Quantum bond vibrations in a C₁₉H₁₃⁺ skeleton with one four-membered ring, one five-membered ring and two six-membered rings

In a Su–Schrieffer–Heeger model without Coulomb terms, 18 π electrons in all, each of spin ½, move on 19 carbon atoms, bonded along 1–2–3–4–5–6–7–8–3, 2–15–16–17–18–19–15, 4–12–13–14–11–12, 5–9–10–11. The one-electron matrix h has −t on each of the 22 bonds, and each t is the coordinate of its own untruncated oscillator, with the potential (t − 1)²/κ and the quantum ω. In units of an unstrained bond's hopping, κ = 0.6 and ω = 0.1. Enclose the ground energy E, counted from the free oscillators' zero-point energy.

Bounds are rounded outwards (lower ones down, upper ones up), and both terms of a bond's energy are rounded so as to lower it. The tables' gaps come from the printed numbers.

At t = 1, det(x + h) = (x² + x − 1)(x¹⁷ − x¹⁶ − 20x¹⁵ + 19x¹⁴ + 158x¹³ − 141x¹² − 634x¹¹ + 525x¹⁰ + 1384x⁹ − 1049x⁸ − 1632x⁷ + 1115x⁶ + 957x⁵ − 578x⁴ − 216x³ + 112x² + 4x − 2). The occupied Hückel levels are −2.525, −2.227, −1.953, −1.613, −1.270, −1.102, −0.801, −0.618, −0.415, which give −25.048. A Lewis structure that doubles 2–15, 3–8, 4–5, 6–7, 9–10, 11–14, 12–13, 16–17, 18–19, at t = 1.6, gives E ≤ −9·2.6 = −23.4.

At any geometry the electrons' energy is at least −tr|X| − μ, with X = h − μ, and tr|X| ≤ tr(A + XA⁻¹X)/2 for every matrix A > 0. That is quadratic in the t's, so H lies above a set of softened harmonic oscillators. For μ = 0 and a diagonal A, each atom adds −A/2. A bond gains −ct², with c the mean of 1/A on its two atoms, and its ground energy is −c/(1 − κc) + (ω/2)(√(1 − κc) − 1).
A = 2.1, as in McClelland's bound, gives E ≥ −19·1.05 − 22(0.6667 + 0.0078) = −34.789. Better, take A = 1.5 on the one atom with one bond, 2 on the eleven atoms with two bonds and 2.4 on the seven atoms with three bonds:
one bond of type 1–3: c = 13/24, 1 − κc = 27/40, energy −0.8025 − 0.009
seven bonds of type 2–2: c = 1/2, 1 − κc = 7/10, energy −0.7143 − 0.0082
eight bonds of type 2–3: c = 11/24, 1 − κc = 29/40, energy −0.6322 − 0.0075
six bonds of type 3–3: c = 5/12, 1 − κc = 3/4, energy −0.5556 − 0.0067
So E ≥ −(1·1.5 + 11·2 + 7·2.4)/2 − 1·0.8115 − 7·0.7225 − 8·0.6397 − 6·0.5623 = −34.5104.

From above, relaxing the bonds to t = 1 + κp, with p the bond order, moves the levels to −3.32, −2.97, −2.62, −2.18, −1.76, −1.51, −1.12, −0.87, −0.63, at an elastic cost of 4.470. From the unrounded levels, that determinant gives E ≤ −29.495, and mixing in states with one phonon and one electron–hole pair gives E ≤ −29.564 (50 ms). The unrounded levels' HOMO–LUMO gap goes from 0.275 to 0.466. The tables give upper minus lower bound relative to the upper bound's gain over Hückel, here 4.516. The choice A = |X|, with μ at the Fermi level, makes the inequality exact at one geometry. At the relaxed one its diagonal is 1.28, 2.15, 2.05, 2.09, 2.12, 1.77, 1.85, 1.79, 1.72, 1.84, 1.93, 1.88, 1.56, 1.53, 1.98, 1.68, 1.73, 1.73, 1.68. The first two rows are worked above, and the last bound is a separate certificate with a full matrix A.
A | E ≥ | gap
a number | −34.789 | 116%
by number of bonds | −34.5104 | 110%
|X| with every t ≈ 1.34 | no bound: the oscillators are unstable | undefined
|X| at the relaxed geometry | no bound: the oscillators are unstable | undefined
optimized (0.1 s) | −29.935 | 8.2%

The optimized A leaves frequencies of 0.16 to 0.87 times ω. Against the determinant it loses 0.440, 16% of that in the potential's minimum and 84% in zero-point energy, while the phonon admixture gains 0.069. Uncertified:
bonds | Hückel p | relaxed t | mean t in the lower bound
1–2 | 0.80 | 1.51 | 1.48
2–3 | 0.41 | 1.22 | 1.22
2–15 | 0.39 | 1.21 | 1.24
3–4 | 0.53 | 1.32 | 1.31
3–8 | 0.61 | 1.38 | 1.38
4–5 | 0.50 | 1.30 | 1.30
4–12 | 0.54 | 1.33 | 1.33
5–6 | 0.60 | 1.36 | 1.35
5–9 | 0.51 | 1.29 | 1.30
6–7 | 0.65 | 1.39 | 1.40
7–8 | 0.66 | 1.39 | 1.38
9–10 | 0.69 | 1.42 | 1.41
10–11 | 0.61 | 1.36 | 1.37
11–12 | 0.34 | 1.18 | 1.22
11–14 | 0.48 | 1.30 | 1.25
12–13 | 0.51 | 1.31 | 1.26
13–14 | 0.55 | 1.33 | 1.38
15–16, 15–19 | 0.59 | 1.36 | 1.33
16–17, 18–19 | 0.67 | 1.40 | 1.41
17–18 | 0.63 | 1.38 | 1.33

one change | range of relaxed t | E ≥, relaxed A | E ≥, optimized A | E ≤ | gap
ω = 0.03 | as above | unstable | −29.662 | −29.517 | 3.2%
ω = 0.3 | as above | unstable | −30.607 | −29.678 | 20%
ω = 0.5 | as above | unstable | −31.194 | −29.772 | 30%
ω = 1 | as above | unstable | −32.489 | −29.957 | 52%
κ = 0.1 | 1.03 to 1.08 | −25.870 | −25.868 | −25.801 | 8.9%
κ = 0.2 | 1.07 to 1.16 | −26.691 | −26.682 | −26.553 | 8.6%
κ = 0.3 | 1.10 to 1.25 | −27.512 | −27.494 | −27.306 | 8.3%
κ = 1.2 | 1.32 to 2.07 | unstable | −34.962 | −34.090 | 9.6%
κ = 1.5 | 1.11 to 2.47 | unstable | −37.532 | −36.462 | 9.4%